The least central charge that holds a charge −1/16 of mass 192 beside an electron, in a P state

In continuous space, with ħ = 1, take particle 1 of mass 1 and charge −1, particle 2 of mass 192 and charge −1/16, and a fixed centre of charge Z:
H = p₁²/2 + p₂²/384 − Z/r₁ − 0.0625Z/r₂ + 0.0625/r₁₂,
with r₁ and r₂ measured from the centre. The sector with L = 1 and odd parity has a level below the 1s energy of particle 1 and the centre exactly when Z exceeds a critical value Z*. Enclose Z*.

Bounds are rounded outwards (lower ones down, upper ones up), with the final value of Z rounded down. Gaps come from the printed numbers, as does the percentage, which is rounded down.

Scaling. In the Bohr units of particle 1 and the centre, with λ = 1/Z, binding means that M(λ) = p₁²/2 + 0.005208p₂²/2 − 1/r₁ − 0.0625/r₂ + 0.0625λ/r₁₂ + ½ has a negative level. M rises with λ, so one trial function bounds λ* = 1/Z* from below. An upper bound needs a proof that M ≥ 0.

Counting levels. With Π the projector on particle 1's 1s state, Cauchy–Schwarz gives 1/r₁₂ ≥ Π/d(r₂), where d(r) = r + 1/r − (1/r + ½)exp(−2r) is the mean of r₁₂ in that state. Outside Π, M is then at least ½ − ⅛ − 0.375 = 0. So M has no more negative levels than p²/384 + v in the p wave, with v = (1/16)(λ/d − 1/r). At λ = 1.265, v is −0.075, −0.019, 6.1e-4, 0.0030, 0.0019 and 0.0010 at r = 0.5, 1, 2, 4, 8 and 16. By Sturm's theorem, the nodes of the zero-energy solution in a step potential below v bound the number of levels:
λ | nodes at r | levels, at most
1 | 0.50, 1.5, 6.1 | 3
1.26 | 0.53, 3.4 | 2
1.265 | 0.53 | 1
1.285 | 0.53 | 1
2.365 | none | 0
The projection alone thus gives λ* ≤ 2.365.

Temple's bound for a coupling. M = M(1.265) has at most one negative direction, so any ψ with ⟨M⟩ < 0 gives M ≥ −|Mψ⟩⟨Mψ|/|⟨M⟩|. Cauchy–Schwarz bounds |Mψ⟩⟨Mψ| by K × 0.0625/r₁₂, with K = ⟨Mψ|16r₁₂|Mψ⟩. Hence λ* ≤ 1.265 + K/|⟨M⟩|, while any ψ gives λ* ≥ 1.265 − ⟨M⟩/⟨0.0625/r₁₂⟩. The two sides are optimized separately and evaluated in interval arithmetic, among
ψ = [w₂P(Ω) + w₁P(Ω − 1)] exp(−r₁ − 3.4r₂) + [w₂P(Ω − 1) + w₁P(Ω − 2)] exp(−0.89r₁ − 6.7r₂),
where wⱼ = xⱼ + iyⱼ, and each P(n) is any polynomial of degree n in r₁, r₂, r₁₂ (absent for n < 0).
Ω | terms | λ* ≥ | λ* ≤ | gap/(λ* − 1) | seconds
0 | 1 | 1.48 | 6.30 | 6.7 | 0.01
1 | 6 | 1.71 | 2.04 | 0.46 | 0.02
2 | 19 | 1.7214 | 1.7306 | 0.013 | 0.08
3 | 44 | 1.7216 | 1.7240 | 0.0033 | 0.2
4 | 85 | 1.7216 | 1.7228 | 0.0017 | 0.5
5 | 146 | 1.72167 | 1.72225 | 8.0e-4 | 2
6 | 231 | 1.72167 | 1.72197 | 4.2e-4 | 5
7 | 344 | 1.72167 | 1.72183 | 2.2e-4 | 10
At Ω = 3, for example, the upper bound's function has ⟨M⟩ ≈ −0.02351 and K ≈ 0.01079. Gaps are divided by λ* − 1 ≈ 0.722. The best bounds give 0.580777 ≤ Z* ≤ 0.580832.

What mattered at Ω = 5:
restriction | terms | λ* ≥ | λ* ≤ | gap/(λ* − 1)
no r₁₂ in P | 61 | 1.71 | 2.19 | 0.66
only even powers of r₁₂ | 91 | 1.72 | 1.95 | 0.32
P linear in r₁₂ | 102 | 1.7216 | 1.7262 | 0.0064
without exp(−0.89r₁ − 6.7r₂) | 91 | 1.7214 | 1.7261 | 0.0065

What follows. Binding survives a net Coulomb repulsion at long range, down to a central charge at least 41.91% below 1. In the last four rungs the best trial function at its threshold has ⟨r₁₂⟩ = 1.74, 1.74, 1.74 and 1.74 (uncertified), and in the last ⟨1/r₁₂⟩ = 0.824. For Z between Z* and 0.790 the sector has exactly one bound level.